Covering a molecule with small reduced density matrices: 8 electrons in 7 orbitals of the molecule [OH][GeH2][OH] with its Ge–O3 bond stretched to 2.85 Å

The molecule GeH₄O₂ (SMILES [OH][GeH2][OH], with its heavy atoms numbered from the left), with its Ge–O3 bond stretched from 1.72 to 2.85 Å. Bond lengths in Å: Ge–H6 1.50; O3–H7 0.96. We keep 8 electrons in 7 localized RHF/def2-SVP orbitals, and freeze the other 44. Filled in the mean field: 1 = σ(O3–H7), 2 = σ(Ge–H6), 3 = p(O3), 4 = σ(Ge–O3). Empty: 5 = σ*(Ge–O3), 6 = σ*(Ge–H6), 7 = σ*(O3–H7).

H = Σ h_pq E_pq + ½ Σ (pq|rs)(E_pq E_rs − δ_qr E_ps), where E_pq = a_p†a_q + b_p†b_q, and a and b annihilate up and down electrons. Our bounds are for this finite model, defined by these rounded integrals, with h_pq = h_qp, (pq|rs) = (qp|rs) = (rs|pq) and all others zero. Repulsion integrals under 10 were replaced by their mean field. All energies are in millihartree.
h11 = −4216, h22 = −2206, h33 = −3772, h44 = −3426, h55 = −2230, h66 = −1606, h77 = −2854, h12 = 1, h14 = −206, h15 = −54, h16 = −12, h17 = −637, h23 = −3, h24 = −10, h25 = −98, h26 = −36, h36 = 89, h45 = 687, h46 = 155, h47 = −65, h56 = −242, h57 = 42, h67 = 7
(11|11) = 846, (11|22) = 144, (11|33) = 641, (11|44) = 515, (11|55) = 297, (11|66) = 160, (11|77) = 708, (22|22) = 576, (22|33) = 156, (22|44) = 199, (22|55) = 279, (22|66) = 490, (22|77) = 139, (33|33) = 755, (33|44) = 556, (33|55) = 319, (33|66) = 172, (33|77) = 557, (44|44) = 555, (44|55) = 354, (44|66) = 216, (44|77) = 454, (55|55) = 358, (55|66) = 288, (55|77) = 271, (66|66) = 461, (66|77) = 154, (77|77) = 668
(13|13) = 59, (14|14) = 39, (15|15) = 14, (17|17) = 178, (25|25) = 18, (26|26) = 114, (34|34) = 33, (35|35) = 10, (37|37) = 27, (45|45) = 109, (46|46) = 13, (47|47) = 19, (56|56) = 24
(11|14) = 29, (11|15) = 16, (11|16) = 12, (11|17) = 95, (11|25) = 14, (11|26) = 14, (11|36) = −20, (11|45) = −165, (11|46) = −43, (11|47) = 21, (11|56) = 34, (22|17) = 10, (22|24) = −14, (22|26) = −73, (22|45) = 48, (22|46) = 37, (22|56) = −11, (33|14) = 22, (33|15) = 13, (33|17) = 166, (33|25) = 15, (33|26) = 16, (33|36) = −24, (33|45) = −180, (33|46) = −46, (33|47) = 10, (33|56) = 38, (44|14) = 34, (44|17) = 120, (44|25) = 20, (44|26) = 25, (44|36) = −13, (44|45) = −130, (44|46) = −35, (44|47) = 13, (44|56) = 37, (55|17) = 54, (55|25) = 11, (55|26) = 38, (55|56) = 15, (66|17) = 13, (66|26) = −65, (66|45) = 46, (66|46) = 32, (77|14) = 20, (77|15) = 13, (77|16) = 10, (77|17) = 32, (77|25) = 13, (77|26) = 13, (77|36) = −16, (77|45) = −137, (77|46) = −37, (77|47) = 16, (77|56) = 30
(13|34) = 14, (13|37) = 31, (14|15) = −21, (14|17) = 10, (14|45) = −11, (14|47) = 21, (14|57) = −13, (15|47) = −12, (17|45) = −62, (17|46) = −14, (17|56) = 11, (24|26) = 15, (25|56) = 16, (26|45) = 11, (26|56) = 12, (34|35) = −16, (45|46) = 26, (45|56) = −11, (47|57) = −11

We want to raise a lower bound on the energy E of the lowest singlet by treating small clusters of orbitals exactly. Which clusters should they be, and how much does it matter that they agree where they overlap? The variational 2-RDM (two-electron reduced density matrix) lower bound, or bootstrap, is a semidefinite program. Its unknowns are the one- and two-body moments (expectation values), and it minimizes ⟨H⟩ under conditions that the true state meets. The moments that it finds, the minimizer, need not be those of any state. They can be taken real, and averaged over spin rotations. We start with the sum rules ⟨N⟩ = 8, ⟨E_pq N⟩ = 8⟨E_pq⟩ and ⟨S²⟩ = 0, and with ⟨O†O⟩ ≥ 0 for every O that removes two electrons (the P condition), adds two (Q) or moves one (G). At each step we try several further conditions, and keep the cheapest that gains at least three quarters as much as the best.

For orbital 1, say, α1 = a1†a1, β1 = b1†b1, α1′ = 1 − α1, n1 = E11, m1 = 2 − n1, S1 is its spin, and z1, s1 and d1 project on zero, single and double occupation. A configuration lists the number of electrons in each orbital. The upper bound comes from a truncated configuration-interaction (CI) trial state, here multireference CISD (up to two electrons moved from 2222000, 2220200 or 2221100), at −15980.867. Its main configurations, with their weights rounded down, are 2222000 93.7%, 2220200 2.8%, 2221100 0.91%, 2022020 0.72%, 0222002 0.62%, 1221101 0.36%. We build several such states with the help of full CI, which is affordable here, and pick one with a small error. Full CI also guides the search, by showing how much is left to gain. Numbers are computed in floating point unless they are called proved. Proved bounds are rounded outwards. Unproved energies and gains can be off by 1 in their last digit, as we round them so that they add up. Working uses the printed numbers, an expectation value given without working uses the unrounded moments, and a 0 may be a small number rounded.

Step 1. P, Q and G give −15985.406, which leaves a gap of 4.539. We show a few of the moments, rounded, in units of 10⁻⁴. We mostly pick ones that differ a lot from the trial state's, or that a test below depends on.
moment | meaning | trial state | minimizer
d7 | σ*(O3–H7) doubly occupied | 69 | 90
m1n7 | holes in σ(O3–H7) times electrons in σ*(O3–H7) | 301 | 361
m2m4 | holes in σ(Ge–H6) times holes in σ(Ge–O3) | 14 | 235
m2n5 | holes in σ(Ge–H6) times electrons in σ*(Ge–O3) | 20 | 247
m4n7 | holes in σ(Ge–O3) times electrons in σ*(O3–H7) | 57 | 248
S4·S7 | spin correlation of σ(Ge–O3) and σ*(O3–H7) | 8 | 21
E71² | a pair from σ(O3–H7) to σ*(O3–H7) | −1590 | −1741
Against the trial state, the minimizer changes the terms of H that move no electrons by +4.81. Among the others, it saves most on moving a pair from σ(O3–H7) to σ*(O3–H7) (−2.69), then a pair from σ(Ge–O3) to σ*(Ge–O3) (−1.77), then two electrons from σ(O3–H7) and σ(Ge–O3) to σ*(Ge–O3) and σ*(O3–H7) (−1.23).
With K = n5 + n6 + n7 electrons excited, ⟨K(K − 1)⟩/⟨K⟩ would be 1 for double excitations alone. It is 0.95 in the trial state and 1.49 in the minimizer, whose excitations come in larger bunches.

Erdahl's T1 condition is ⟨O†O + OO†⟩ ≥ 0 for any sum O of products of three annihilators. The three-body terms cancel. T2 is like T1, but for products of a creator followed by two annihilators. The negative eigenvalues of the whole T1 matrix, over spin orbitals, add up to −1224 in those units, with most weight on products of the orbitals 256 (31%), 147 (28%), 447 (4%) and 255 (4%). Those of T2 add up to −4716, led by 4†26 (9%), 5†17 (8%), 5†47 (6%) and 4†25 (5%).

To find the numbered tests, we scan thousands of simple inequalities at the minimizer, and pick a few that it breaks, favouring short ones with a large estimated gain.

(1) An odd number of electrons in σ(O3–H7), σ(Ge–O3) and σ*(O3–H7) leaves a net spin. With Y = m1 + m4 − n7 − 1 and T = S1 + S4 + S7, Y + 2Tz is odd, so its square is at least 1, and averaging over rotations gives 3Y² + 4T² ≥ 3.
⟨Y²⟩ = ⟨1 − m1 − m4 + 3 n7 + 2 z1 + 2 z4 + 2 d7 + 2 m1m4 − 2 m1n7 − 2 m4n7⟩ = 10000 − 214 − 906 + 3(216) + 2(80) + 2(381) + 2(90) + 2(64) − 2(361) − 2(248) = 9540
⟨T²⟩ = ⟨¾ s1 + ¾ s4 + ¾ s7 + 2 S1·S4 + 2 S1·S7 + 2 S4·S7⟩ = ¾(54) + ¾(143) + ¾(36) + 2(−31) + 2(−23) + 2(21) ≈ 109
⟨3Y² + 4T² − 3⟩ = 3(9540) + 4(109) − 30000 = −944, which is impossible. The trial state gives 57.

(2) The spin of σ(Ge–O3) can couple to σ*(O3–H7) only while that holds one electron, and S4·S7 is −¾ in a singlet and ¼ in a triplet. So S4·S7 ≤ ¼ s7.
⟨¼ s7 − S4·S7⟩ = ¼(36) − 21 = −12, which is impossible. The trial state gives 2.2.

We can ask that a few orbitals have a positive reduced density matrix, with only the electron numbers and spins that the other orbitals can complete. Its higher moments are new unknowns, shared with any other condition on those orbitals.
A condition's cost is its number of Lagrange multipliers: one for an equation or inequality, and r(r + 1)/2 for each spin block with r rows, which makes 3724 for P, Q and G. Its least eigenvalue is that of its matrix at the current minimizer, in the moments' units, with a row for each distinct product of operators. Its gain is the rise in the bound when we add it and solve again. A density matrix has a row for each allowed state. Higher moments are chosen to make the least eigenvalue as large as possible, even where kept conditions share them.
We rank the small sets of orbitals by an estimate of their gain, and try the leading ones and a few others. Once we have kept two sets of four orbitals, we rank only sets of three, and try a set of four only if a test points to it or it was a runner-up in the last step.
condition | cost | least eigenvalue | gain
density matrix of {4,7} | 15 | −6.3 | 0.112
density matrix of {1,4,7} | 105 | −3.3 | 1.888
density matrix of {1,5,7} | 105 | −3.2 | 1.692
density matrix of {1,6,7} | 105 | −0.05 | 0.000
density matrix of {2,4,6} | 105 | −3.0 | 1.667
density matrix of {4,5,7} | 105 | −2.0 | 0.240
density matrix of {1,4,5,7} | 902 | −1.5 | 2.581
density matrix of {1,5,6,7} | 902 | −1.1 | 1.955
We keep the density matrix of {1,4,5,7}, and the gap falls to 1.958.

T2′ extends T2 by letting each of its two squares add its own single annihilators, on any of the same orbitals, to O. Braces limit O to some orbitals. Doublet or quartet limits O to that spin. An independent density matrix keeps its higher moments to itself, which matters only if it has two or more orbitals in common with another. Three-positivity is ⟨O†O⟩ ≥ 0 for every O with terms of degree one and three, with the three-body moments as new unknowns.
How much of that density matrix was needed? Each of these follows from it, and is tried in its place.
condition | cost | least eigenvalue | gain | part of its gain
T1 on {1,4,5,7} | 220 | −55 | 1.780 | 69%
quartet T2 on {1,4,5,7} | 300 | −48 | 2.095 | 81%
density matrices of {1,4,5}, {1,4,7}, {1,5,7} and {4,5,7} | 420 | −4.0 | 2.090 | 81%
independent density matrices of {1,4,5}, {1,4,7}, {1,5,7} and {4,5,7} | 420 | – | 2.048 | 79%
T2′ on {1,4,5,7} | 2928 | −59 | 2.355 | 91%
T1 on {1,4,5,7} plus T2′ on {1,4,5,7} | 3148 | – | 2.441 | 95%
three-positivity on {1,4,5,7} | 5732 | −48 | 2.564 | 99%

Step 2.
moment | meaning | trial state | minimizer
m2n5 | holes in σ(Ge–H6) times electrons in σ*(Ge–O3) | 20 | 114
m2n6 | holes in σ(Ge–H6) times electrons in σ*(Ge–H6) | 304 | 339
m2n7 | holes in σ(Ge–H6) times electrons in σ*(O3–H7) | 0 | 129
n6n7 | electrons in σ*(Ge–H6) times electrons in σ*(O3–H7) | 2 | 141
E71E54 | electrons from σ(O3–H7) to σ*(O3–H7) and from σ(Ge–O3) to σ*(Ge–O3) | 1073 | 1152
⟨K(K − 1)⟩/⟨K⟩ is 1.33, against 0.95 in the trial state.

(3) This tests the spins and occupations of σ(Ge–H6), σ*(Ge–O3) and σ*(Ge–H6) with the T1 operators u = a2a5b6 and v = a2b5a6, writing (u,v) for ⟨u†v + vu†⟩.
(u,u) = ⟨α2α5β6 + α2′α5′β6′⟩ = ⟨½ m2 − ¼ m2n5 − ¼ m2n6 + ¼ n5n6 + ⅓ S2·S5 − ⅓ S2·S6 − ⅓ S5·S6⟩ = ½(173) − ¼(114) − ¼(339) + ¼(109) + ⅓(1) − ⅓(−1) − ⅓(−29) ≈ 10.8
(v,v) = ⟨α2β5α6 + α2′β5′α6′⟩ = ⟨½ m2 − ¼ m2n5 − ¼ m2n6 + ¼ n5n6 − ⅓ S2·S5 + ⅓ S2·S6 − ⅓ S5·S6⟩ = ½(173) − ¼(114) − ¼(339) + ¼(109) − ⅓(1) + ⅓(−1) − ⅓(−29) = 9.5
(u,v) = ⟨−a5†b6†b5a6⟩ = ⟨⅔ S5·S6⟩ = ⅔(−29) ≈ −19.3
For O = u + v, (O,O) = 10.8 + 9.5 + 2(−19.3) = −18.3, which is impossible. The trial state gives 1.7.

condition | cost | least eigenvalue | gain if independent | gain
density matrix of {2,4,6} | 105 | −1.1 | – | 0.372
density matrix of {2,5,6} | 105 | −0.89 | – | 0.487
density matrix of {3,4,5} | 105 | −0.16 | 0.009 | 0.011
density matrix of {4,5,6} | 105 | −0.94 | 0.042 | 0.119
density matrix of {1,2,4,6} | 902 | −0.66 | 0.441 | 0.456
density matrix of {2,4,5,6} | 902 | −0.64 | 0.755 | 0.763
We keep the density matrix of {2,4,5,6}, and the gap falls to 1.195.

Step 3.
moment | meaning | trial state | minimizer
m2n5 | holes in σ(Ge–H6) times electrons in σ*(Ge–O3) | 20 | 31
m2n6 | holes in σ(Ge–H6) times electrons in σ*(Ge–H6) | 304 | 325
m2n7 | holes in σ(Ge–H6) times electrons in σ*(O3–H7) | 0 | 214
n6n7 | electrons in σ*(Ge–H6) times electrons in σ*(O3–H7) | 2 | 217
E71² | a pair from σ(O3–H7) to σ*(O3–H7) | −1590 | −1634
⟨K(K − 1)⟩/⟨K⟩ is 1.33, against 0.95 in the trial state.

The negative eigenvalues of T1 add up to −380, led by 277 (12%), 227 (8%), 256 (7%) and 166 (7%). Those of T2 add up to −2360, led by 6†27 (6%), 1†27 (6%), 7†16 (4%) and 2†16 (4%).

(4) This tests the amplitude for moving an electron from p(O3) to σ*(Ge–H6) with the T1 operators u = a2a5a6 and v = a2a3a5.
(u,u) = ⟨α2α5α6 + α2′α5′α6′⟩ = ⟨½ m2 − ¼ m2n5 − ¼ m2n6 + ¼ n5n6 + ⅓ S2·S5 + ⅓ S2·S6 + ⅓ S5·S6⟩ = ½(170) − ¼(31) − ¼(325) + ¼(61) + ⅓(0) + ⅓(−3) + ⅓(−30) = 0.25
(v,v) = ⟨α2α3α5 + α2′α3′α5′⟩ = ⟨½ n5 + ¼ m2m3 − ¼ m2n5 − ¼ m3n5 + ⅓ S2·S3 + ⅓ S2·S5 + ⅓ S3·S5⟩ = ½(817) + ¼(22) − ¼(31) − ¼(13) + ⅓(1) + ⅓(0) + ⅓(−2) ≈ 403
(u,v) = ⟨a6†a3α2′ − a6†a3α5⟩ = ⟨⅙ E63m2 − ⅙ E63n5 + ⅙ E62E23 + ⅙ E53E65⟩ = ⅙(1) − ⅙(−121) + ⅙(1) + ⅙(85) ≈ 35
For O = 17u − v, (O,O) = 289(0.25) + 403 − 34(35) ≈ −715, which is impossible. The trial state gives 192.

condition | cost | least eigenvalue | gain if independent | gain
density matrix of {1,3,6} | 105 | −0.02 | – | 0.002
density matrix of {3,4,5} | 105 | −0.20 | 0.043 | 0.052
density matrix of {3,4,6} | 105 | −0.47 | 0.030 | 0.030
density matrix of {3,5,6} | 105 | −0.50 | 0.065 | 0.096
density matrix of {2,3,5,6} | 902 | −0.17 | 0.191 | 0.201
The last addition has raised the gain of the density matrix of {3,4,5} from 0.011 to 0.052. We keep the density matrix of {2,3,5,6}, and the gap falls to 0.994.

In one more step we solve with 4 conditions, but the one that we would keep narrows the gap by only 3%. We stop without it.

These three additions cost 2706. Leaving out each addition in turn would lose 1.138, 0.288 and 0.201. For comparison, P, Q and G would leave 1.676 with the density matrices of all triples at a cost of 3675, or 1.236 with all of T1 at a cost of 6958, or 0.470 with all of T2′ at a cost of 74781.

For the conditions that we kept, the Lagrange multipliers write H as a constant plus terms with nonnegative expectation values (a sum-of-squares certificate, too long to print). Rounding them and the trial state, checking in exact arithmetic and rounding the result outwards proves −15981.863 ≤ E ≤ −15980.867.
Evaluating the certificate in the trial state shows where the remaining gap is, rounded so as to add up: 0.101 in P, 0.091 in Q, 0.504 in G, 0.126 in the density matrix of {1,4,5,7}, 0.068 in the density matrix of {2,4,5,6} and 0.104 in the density matrix of {2,3,5,6}. Full CI gives −15981.291, so 0.424 of the gap is the trial state's own error.